A particle in a floor plan of six rectangles

· · A B
C D E ·
F · · ·

The columns are 1, 2, 2 and 4 wide, and the rows, from the top, 1, 1 and 2 high. Bound the lowest eigenvalue λ of the continuum −∇² in the lettered region, with ψ = 0 on its walls. Then bound the probabilities of some well-occupied rectangles.

Bounds, including those on probabilities, are rounded outwards (lower ones down, upper ones up). Gaps and the probabilities' ranges come from the printed bounds.

Enlarging the region lowers λ, so the enclosing 9×4 box gives λ ≥ π²(1/81 + 1/16) ≥ 0.7386. Rounding it into a disc of the same area 13 also lowers it (Faber–Krahn), so λ ≥ 2.4048²π/13 ≥ 1.397. Along a wall-to-wall chord of length ℓ, the kinetic energy is at least π²/ℓ² per unit probability. Summed over the axis-parallel chords through a point, 1/ℓ² is 1/25 + 1/9 = 34/225 in C; 1/36 + 1/4 = 5/18 in A; 1/25 + 1/4 = 29/100 in E; 1/36 + 1 = 37/36 in B; 1/25 + 1 = 26/25 in D; 1/9 + 1 = 10/9 in F. So λ ≥ 34π²/225 ≥ 1.491.

The inscribed 2×2 rectangle AE gives λ ≤ π²/2 ≤ 4.935. A better trial state mixes the normalized ground states of three rectangles, each extended by zero: u₁ on AE (2×2, level 4.935), u₂ on AB (6×1, level 10.15) and u₃ on CDE (5×1, level 10.27). Where they overlap, (∫uᵢuⱼ, ∫∇uᵢ·∇uⱼ) is (0.214, 0.590) for u₁u₂; (0.273, 0.784) for u₁u₃. These are rounded to the safe side, and ψ = 10u₁ + u₂ + u₃ has ∫ψ² ≥ 111.74 and ∫|∇ψ|² ≤ 541.4, so λ ≤ 4.846.

Hersch's method gives each shared edge its own number p, and adds p∫ψ² over that edge to the energy on one side and −p∫ψ² on the other, which changes nothing in total. Each rectangle then separates into intervals with these Robin coefficients at their ends (∞ at walls), and λ is at least the lowest rectangle's level. The table gives each interval's two coefficients and its ground state, with rounded constants and coordinates measured within the rectangle, and adds up the exact levels, each rounded down.

rectangle | x ends: ground state | y ends: ground state | level ≥
A | (∞, 2.3): sin(1.31x) | (0, ∞): cos(πy/2) | 1.72 + 2.46 = 4.18
B | (−2.3, ∞): sinh(2.30(4−x)) | (∞, ∞): sin(πy) | −5.29 + 9.86 = 4.57
C | (∞, −1.4): sinh(1.14x) | (2.3, ∞): sin(2.35(1−y)) | −1.31 + 5.50 = 4.19
D | (1.4, −2.3): cosh(2.30x + 0.71) | (∞, ∞): sin(πy) | −5.30 + 9.86 = 4.56
E | (2.3, ∞): sin(1.31(2−x)) | (∞, 0): sin(πy/2) | 1.72 + 2.46 = 4.18
F | (∞, ∞): sin(πx) | (∞, −2.3): sinh(2.30y) | 9.86 − 5.29 = 4.57

Hence λ ≥ 4.18, set by A and E. Subdividing tightens this. Each row below uses the optimal p on its grid for the lower bound, and Rayleigh–Ritz with piecewise biquadratic functions for the upper one. Graded parts grow as 1:3:5:… from both ends.

parts per side | numbers p | functions | lower | upper | gap/upper | time
1 | 5 | 11 | 4.20 | 4.65 | 9.7% | 8 ms
2 equal | 34 | 69 | 4.32 | 4.56 | 5.3% | 10 ms
4 equal | 164 | 329 | 4.40 | 4.53 | 2.9% | 30 ms
8 equal | 712 | 1425 | 4.456 | 4.511 | 1.2% | 70 ms
8 graded | 712 | 1425 | 4.481 | 4.505 | 0.53% | 90 ms
16 graded | 2960 | 5921 | 4.4963 | 4.5031 | 0.15% | 0.3 s

The certificate's 4.18 closes 89% of the gap between the chords' 1.491 and the upper bound 4.5031.

Add a potential ±v where the ground state has probability P. As a trial state it gives λ(±v) ≤ λ ± vP, so with λ ≤ 4.5031, Hersch's lower bounds on λ(+v) and λ(−v) confine P.

place | v | λ(+v) ≥ | λ(−v) ≥ | proved range of P | best trial state
A | 0.5 | 4.7307 | 4.2398 | 45.5% to 52.7% | 49.1%